The ground-state spin of Mn₁₁ as a ring of 10 with one edge capped

Sites 1, 2, 3, 5, 6, 7, 8, 10 are Mn⁴⁺ (s = 3/2); sites 4, 9 are Mn²⁺ (s = 5/2); site 11 is Mn³⁺ (s = 2). H = Σ J Sᵢ·Sⱼ over 12 bonds (model values, cm⁻¹):
J = 40 on 1–2, 1–10, 2–3, 5–6, 6–7, 7–8
J = −10 on 1–11, 2–11
J = −4 on 3–4, 4–5, 8–9, 9–10
Without diagonalizing, which total spin from 0 to 19 has the least energy E(S)? M is the total Sᶻ.

Bounds are rounded outwards (lower ones down, upper ones up). Differences and the percentage come from the printed bounds.

Lieb–Mattis fails on the loop 1–2–11–1, with its 1 antiferromagnetic bond. A best collinear state turns 2, 6, 8, 9, 10 down and frustrates 2–11, for an energy −660 + 2×30 = −600 and |M| = 2.

S(A) sums the spins on the sites A, and a ⊗ b → c gives the sizes of two spins and of their sum. In a coupled state Sᵢ acts as gᵢS(A) (projection theorem), with g = 1 at first. Joining A to B adds the energy K times the product S(A)·S(B), where K = Σ J gᵢgⱼ over the bonds between them:
  Align S(1,3) to 3: g = 1/2.
  Align S(2,10) to 3: g = 1/2.
  Align S(5,7) to 3: g = 1/2.
  Align S(6,8) to 3: g = 1/2.
  S₄ with S₁₁, 5/2 ⊗ 2 → 1/2: product (0.75 − 8.75 − 6)/2 = −7, K = 0, energy 0; g scales by (8.75 − 7)/0.75 = 7/3 and −4/3.
  S(5,7) with S(6,8), 3 ⊗ 3 → 0: product (0 − 12 − 12)/2 = −12, K = 3×40×(1/2)×(1/2) = 30, energy −360.
  S(1,3) with S(4,11), 3 ⊗ 1/2 → 7/2: product (15.75 − 12 − 0.75)/2 = 1.5, K = −10×(−4/3)×(1/2) − 4×(1/2)×(7/3) = 2, energy 3; g scales by (12 + 1.5)/15.75 = 6/7 and 1/7.
  S(1,3,4,11) with S(2,10), 7/2 ⊗ 3 → 1/2: product (0.75 − 15.75 − 12)/2 = −13.5, K = 3×40×(3/7)×(1/2) − 10×(−4/21)×(1/2) = 80/3, energy −360; g scales by (15.75 − 13.5)/0.75 = 3 and −2.
  S(1,2,3,4,10,11) with S₉, 1/2 ⊗ 5/2 → 2: product (6 − 0.75 − 8.75)/2 = −1.75, K = −4×(−1) = 4, energy −7.
So min E ≤ −2×360 + 3 − 7 = −724, with S = 2 carried by S(1,2,3,4,9,10,11). A matrix-product state certifies E(1) ≤ −770.86. Any sector with a lower bound above that is out.

Split H − 80M into solvable pieces, whose minima add up to a lower bound. M′ is a piece's own M:
  40 S₁·S₂ is least at 3/2 ⊗ 3/2 → 0: 40×(−3.75) = −150
  40 S₁·S₁₀ − 80M′ is least at 3/2 ⊗ 3/2 → 1: 40×(−2.75) − 80×1 = −190; likewise S₂·S₃
  −10 S₁·S₁₁ is least at 3/2 ⊗ 2 → 7/2: 10×(−3) = −30; likewise S₂·S₁₁
  −4 S₃·S₄ is least at 3/2 ⊗ 5/2 → 4: 4×(−3.75) = −15; likewise S₉·S₁₀
  −4 S₄·S₅ is least at 5/2 ⊗ 3/2 → 4: 4×(−3.75) = −15; likewise S₈·S₉
  40 S₅·S₆ − 80M′ is least at 3/2 ⊗ 3/2 → 1: 40×(−2.75) − 80×1 = −190; likewise S₇·S₈
  40 S₆·S₇ is least at 3/2 ⊗ 3/2 → 0: 40×(−3.75) = −150
The pieces' fields total 80 on 1, 2, 3, 5, 6, 7, 8, 10; 0 on 4, 9, 11. The field missing on single spins costs at most 2×80×(5/2) + 80×2 = 560. The sum is −150 − 2×190 − 2×30 − 2×15 − 2×15 − 2×190 − 150 − 560 = −1740, so at M = S, E(S) ≥ −1740 + 80S. That reaches −770.86 at S ≈ 12.11, and excludes S ≥ 13.

A moment bound minimizes ⟨H⟩ requiring only ⟨O†O⟩ ≥ 0 for spin polynomials O of a given degree (at degree 3, scalars and vectors on connected sites), and that S² acts as S(S+1) in the moments used. Optimality adds two facts about a sector's lowest state: ⟨[H, Sᵢ·Sⱼ×Sₖ]⟩ = 0, and ⟨[O, [H, O]]⟩ ≥ 0 for O = Σ c Sᵢ·Sⱼ. Certified bounds on E(S) (costs are for S = 1), with a dash where one wasn't run:
S | multiplets | degree 1 (30 moments, <0.1 s) ≥ | degree 2 (820, 0.8 s) ≥ | + optimality (820, 1 s) ≥ | + degree 3 (1709, 3 s) ≥ | trial ≤
0 | 28,231 | −996.10 | −775.92 | −774.63 | −770.86 | −769.84
1 | 80,590 | −998.70 | −776.60 | −775.36 | −771.77 | −770.86
2 | 121,575 | −998.77 | −776.29 | −775.05 | −771.65 | −770.78
3 | 146,440 | −997.40 | −775.03 | −773.77 | −770.43 | –
4 | 153,812 | −994.59 | −772.86 | −771.58 | −768.21 | –
5 | 145,601 | −990.25 | −769.69 | – | – | –
6 | 126,098 | −984.20 | −765.29 | – | – | –
7 | 100,625 | −976.11 | −759.09 | – | – | –
8 | 74,193 | −965.48 | −748.60 | – | – | –
9 | 50,542 | −951.47 | −730.03 | – | – | –
10 | 31,737 | −932.74 | −700.44 | – | – | –
11 | 18,288 | −907.34 | −656.49 | – | – | –
12 | 9605 | −872.79 | −594.57 | – | – | –
The spins not listed are already excluded.

Degree 1 removes none; degree 2 removes S = 5 to 12; optimality removes none; degree 3 removes S = 3 and 4. E(1) is enclosed to 0.91 cm⁻¹ (0.12% of 770.86). The bounds don't decide among S = 0, 1 and 2. The trial energy for S = 2 is 0.08 cm⁻¹ above that for 1, and E(2) is enclosed to 0.87.

Uncertified mean ⟨Sᶻᵢ⟩ at M = S = 1 in the last relaxation (trial state in brackets): 0.12 (0.11) on {1,2}, −0.13 (−0.12) on {3,10}, −0.21 (−0.22) on {4,9}, −0.02 (−0.02) on {5,8}, 0.01 (0.01) on {6,7}, 1.48 (1.49) on {11}. Over all sites they add up to M, apart from rounding.